The ground-state spin of Fe₄Gd₂ as a face-sharing double cubane

Sites 1, 2, 3, 5 are Fe³⁺ (s = 5/2); sites 4, 6 are Gd³⁺ (s = 7/2). H = Σ J Sᵢ·Sⱼ over 11 bonds (model values, cm⁻¹):
J = 40 on 1–2
J = 20 on 1–3, 1–5, 2–3, 2–5
J = 2 on 1–4, 1–6, 3–4, 5–6
J = 1 on 2–4, 2–6
Without diagonalizing, which total spin from 0 to 17 has the least energy E(S)? M is the total Sᶻ.

Bounds are rounded outwards (lower ones down, upper ones up). Differences and the percentage come from the printed bounds.

Lieb–Mattis fails on the loop 1–2–3–1, with its 3 antiferromagnetic bonds. A best collinear state turns 2, 4, 6 down and frustrates 1–3, 1–5, 2–4, 2–6, for an energy −837.5 + 2×267.5 = −302.5 and |M| = 2.

S(A) sums the spins on the sites A, and a ⊗ b → c gives the sizes of two spins and of their sum. In a coupled state Sᵢ acts as gᵢS(A) (projection theorem), with g = 1 at first. Joining A to B adds the energy K times the product S(A)·S(B), where K = Σ J gᵢgⱼ over the bonds between them:
  Align S(3,5) to 5: g = 1/2.
  Align S(4,6) to 7: g = 1/2.
  S₁ with S₂, 5/2 ⊗ 5/2 → 2: product (6 − 8.75 − 8.75)/2 = −5.75, K = 40, energy −230; g scales by 1/2 and 1/2.
  S(1,2) with S(3,5), 2 ⊗ 5 → 3: product (12 − 6 − 30)/2 = −12, K = 4×20×(1/2)×(1/2) = 20, energy −240; g scales by (6 − 12)/12 = −1/2 and 3/2.
  S(1,2,3,5) with S(4,6), 3 ⊗ 7 → 4: product (20 − 12 − 56)/2 = −24, K = 2×2×(−1/4)×(1/2) + 2×1×(−1/4)×(1/2) + 2×2×(1/2)×(3/4) = 0.75, energy −18.
So min E ≤ −230 − 240 − 18 = −488, with S = 4. A matrix-product state certifies E(4) ≤ −490.69. Any sector with a lower bound above that is out.

Split H − 67M into solvable pieces, whose minima add up to a lower bound. M′ is a piece's own M:
  S₁·S₄ is least at 5/2 ⊗ 7/2 → 1: −11.25; likewise S₁·S₆
  S₃·S₄ − 6M′ is least at 5/2 ⊗ 7/2 → 5: 2.75 − 6×5 = −27.25; likewise S₅·S₆
  9.5 S(1,2,3)² − 28.5M′ is least at spin 1/2: 9.5×0.75 − 28.5×(1/2) = −7.125; likewise S(1,2,5)²
  0.5 S(1,2,3,4)² − 5M′ is least at spin 4: 0.5×20 − 5×4 = −10; likewise S(1,2,5,6)²
Bonds in several pieces get their full J: 2×19 + 2×1 = 40 on 1–2; 19 + 1 = 20 on 1–3, 2–3; 2×1 = 2 on 1–4, 3–4 (and bonds equivalent by symmetry). The pieces' fields total 2×28.5 + 2×5 = 67 on 1, 2; 28.5 + 6 + 5 = 39.5 on 3, 5; 6 + 5 = 11 on 4, 6. The field missing on single spins costs at most 2×27.5×(5/2) + 2×56×(7/2) = 529.5. Subtract the squares' s(s+1) terms, 540.75. The sum is −2×11.25 − 2×27.25 − 2×7.125 − 2×10 − 529.5 − 540.75 = −1181.5, so at M = S, E(S) ≥ −1181.5 + 67S. That reaches −490.69 at S ≈ 10.31, and excludes S ≥ 11.

A moment bound minimizes ⟨H⟩ requiring only ⟨O†O⟩ ≥ 0 for spin polynomials O of a given degree (at degree 3, scalars and vectors on connected sites), and that S² acts as S(S+1) in the moments used. Optimality adds two facts about a sector's lowest state: ⟨[H, Sᵢ·Sⱼ×Sₖ]⟩ = 0, and ⟨[O, [H, O]]⟩ ≥ 0 for O = Σ c Sᵢ·Sⱼ. Certified bounds on E(S) (costs are for S = 4), with a dash where one wasn't run:
S | multiplets | degree 1 (9 moments, <0.1 s) ≥ | degree 2 (75, <0.1 s) ≥ | + optimality (75, <0.1 s) ≥ | + degree 3 (361, 0.8 s) ≥ | trial ≤
0 | 136 | −532.86 | −484.96 | – | – | –
1 | 392 | −537.41 | −487.59 | – | – | –
2 | 606 | −540.74 | −489.95 | – | – | –
3 | 758 | −544.00 | −492.25 | −491.91 | −489.61 | −488.56
4 | 838 | −547.25 | −494.49 | −494.07 | −491.56 | −490.69
5 | 846 | −550.47 | −495.45 | −495.23 | −491.24 | −489.92
6 | 791 | −551.61 | −493.35 | −493.18 | −488.72 | −487.51
7 | 691 | −550.04 | −489.52 | – | – | –
8 | 565 | −546.07 | −483.89 | – | – | –
9 | 433 | −539.31 | −475.72 | – | – | –
10 | 310 | −528.17 | −457.67 | – | – | –
The spins not listed are already excluded.

Degree 1 removes none; degree 2 removes S = 0, 1, 2 and 7 to 10; optimality removes none; degree 3 removes S = 3 and 6. E(4) is enclosed to 0.87 cm⁻¹ (0.18% of 490.69). The bounds don't decide between S = 4 and 5. The trial energy for S = 5 is 0.77 cm⁻¹ above that for 4, and E(5) is enclosed to 1.32. The collinear 2 is ruled out.

Uncertified mean ⟨Sᶻᵢ⟩ at M = S = 4 in the last relaxation (trial state in brackets): −0.005 (0.04) on {1}, 1.14 (1.04) on {2}, −1.65 (−1.73) on {3,5}, 3.08 (3.18) on {4,6}. Over all sites they add up to M, apart from rounding.